First hole band in a continuum model of twisted bilayer WS₂ at 1.5°

Take a moiré period of 12.1 nm and a mass of 0.4 mₑ, rounded so that a wave p = (h, j), in reciprocal vectors 60° apart, costs 34|p|² = 34(h² + hj + j²) meV. Summing over g = (1, 0), (−1, 1), (0, −1), and with illustrative couplings, one valley's holes see −16 Σ cos(g·r + 90°) in layer 1 and −16 Σ cos(g·r − 90°) in layer 2. Tunnelling out of layer 2 multiplies by −9 Σ exp(iq·r), over q = (−1/3, −1/3), (2/3, −1/3), (−1/3, 2/3). Bloch vector k has p = k + G + K in layer 1 and k + G − K in layer 2, with K = (1/3, 1/3). G is any reciprocal vector. With bands E₁(k) ≤ E₂(k) ≤ …, bound the first one's width W and the gap Δ = min E₂ − max E₁, and test whether the band is topological.

Bounds not marked as approximate are rounded outwards (lower ones down, upper ones up), scaled squared distances up and margins down. Percentages and bounds on W and Δ come from the printed numbers.

The potential is at least −41.6 and the tunnelling at most 27 in norm, so H ≥ 34|p|² − 68.6. Using that on the waves beyond a cutoff, in the Schur complement, gives a lower matrix to set against Ritz's. At Γ and ±K, combine each wave with its turns by 120°, which takes (1, 0) to (−1, 1), and by 240°, weighted by 1, ωᵐ and ω²ᵐ, with ω = exp(2πi/3). H conserves this rotation index m, and the waves with |p|² ≤ 1/3 give these small matrices:

k | m | layer: diagonal entry | size of coupling | lowest level ≤ | with more waves
Γ | 0 | 1: 34/3 − 16 cos 90° = 34/3; 2: 34/3 − 16 cos 90° = 34/3 | 18 | −6.66 | [−9.13, −9.12]
Γ | 1 | 1: 34/3 − 16 cos 210° ≈ 25.19; 2: 34/3 − 16 cos 210° ≈ 25.19 | 9 | 16.19 | [2.80, 2.81]
Γ | 2 | 1: 34/3 − 16 cos 330° ≈ −2.52; 2: 34/3 − 16 cos 330° ≈ −2.52 | 9 | −11.52 | [−13.50, −13.49]
K | 0 | 1: 34/3 − 16 cos 90° = 34/3; 2: 0 | 9√3 | −10.91 | [−16.74, −16.73]
K | 1 | 1: 34/3 − 16 cos 330° ≈ −2.52 | – | −2.52 | [−10.36, −10.35]
K | 2 | 1: 34/3 − 16 cos 210° ≈ 25.19 | – | 25.19 | [6.77, 6.78]

Inversion with the layers swapped gives −K the levels of K, with the same m. In the whole zone |k| ≤ 1/√3, and one lower matrix serves for all levels below −7 if the omitted waves lie higher:

waves | omitted waves at least | upper − lower for E₁ and E₂ at the corners
24 | 34(√(13/3) − 1/√3)² − 68.6 ≈ 8 | up to about 5.1
42 | 34(√(19/3) − 1/√3)² − 68.6 ≈ 59 | up to about 0.088
72 | 34(√(31/3) − 1/√3)² − 68.6 ≈ 168 | up to about 0.00056

The symmetry k → −k, the rotations and a mirror with complex conjugation leave 1/12 of the zone, a triangle with corners Γ = (0, 0), M = (1/2, 0) and K = (1/3, 1/3). Cut it into cells, and let μ ≤ E₁ be the lower matrix's least eigenvalue. For any point c, μ − 34|k − c|² is concave in k, so its least value at the corners bounds the whole cell. With rounded entries, four triangles give E₁ ≥ −17.34:

corners | μ there | c | 34 × squared distance to c | least difference
Γ, (1/4, 0), (1/6, 1/6) | −13.50, −15.36, −15.68 | (0.17, 0.12) | 2.17, 0.39, 0.07 | −15.75
(1/6, 1/6), (1/3, 1/12), K | −15.68, −16.21, −16.74 | (0.31, 0.25) | 1.35, 0.84, 0.33 | −17.07
(1/4, 0), M, (1/6, 1/6) | −15.36, −16.43, −15.68 | (0.38, 0.06) | 0.97, 0.37, 1.17 | −16.85
(1/3, 1/12), M, K | −16.21, −16.43, −16.74 | (0.41, 0.18) | 0.77, 0.83, 0.60 | −17.34

From above, freeze each cell's lowest state at its centre. Its energy is convex in k, so the corners prove E₁ ≤ −12.51:

corners | frozen state's energy there
Γ, (1/4, 0), (1/12, 1/12) | −12.51, −14.78, −14.24
(1/12, 1/12), (1/4, 0), (1/6, 1/6) | −14.18, −15.00, −15.43
(1/6, 1/6), M, K | −15.09, −15.47, −16.01
(1/4, 0), M, (1/6, 1/6) | −15.12, −15.82, −15.05

E₂ is bounded from below like E₁, after adding to the lower matrix a large multiple of the projector on the centre's lowest state, which has rank one. Conversely, E₁ ≤ −16.73814 at K, E₁ ≥ −13.49365 at Γ and E₂ ≤ −10.36134 at M, so Δ ≤ 3.13231 and W ≥ 3.24449. The slack is the distance to that, as a share of it. Now bisect the worst cell repeatedly, each half keeping its parent's bound if that is better. Here the corner values and distances aren't rounded.

triangles, at most | min E₁ ≥ | max E₁ ≤ | min E₂ ≥ | W ≤ | slack | time
4 | −17.30 | −12.51 | −11.56 | 4.79 | 48% | 0.2 s
16 | −16.755 | −13.493 | −10.529 | 3.262 | 0.54% | 0.9 s
64 | −16.73831 | −13.49322 | −10.36708 | 3.24509 | 0.018% | 2.9 s

So 3.24449 ≤ W ≤ 3.24509 and 3.12614 ≤ Δ ≤ 3.13231 meV. The band is isolated, with Δ/W ≥ 0.96, and has m = 2, 0 and 0 at Γ, K and −K. Up to sign, their sum is the Chern number modulo 3, so it isn't zero.

As the bias (half of which is added to layer 1, and half taken from the last layer) varies from its 0 meV, these are the lowest state's m and the least margin by which it lies below the next:

bias | Γ | K | −K
0 | 2, by 4.3 | 0, by 6.3 | 0, by 6.3
5 | 2, by 4.9 | 0, by 10 | 0, by 2.8
15 | 2, by 7.2 | 0, by 18 | 1, by 2.9
40 | 2, by 11 | 0, by 27 | 1, by 10
80 | 2, by 14 | 0, by 30 | 1, by 13

So bands 1 and 2 touch at −K between 5 and 15.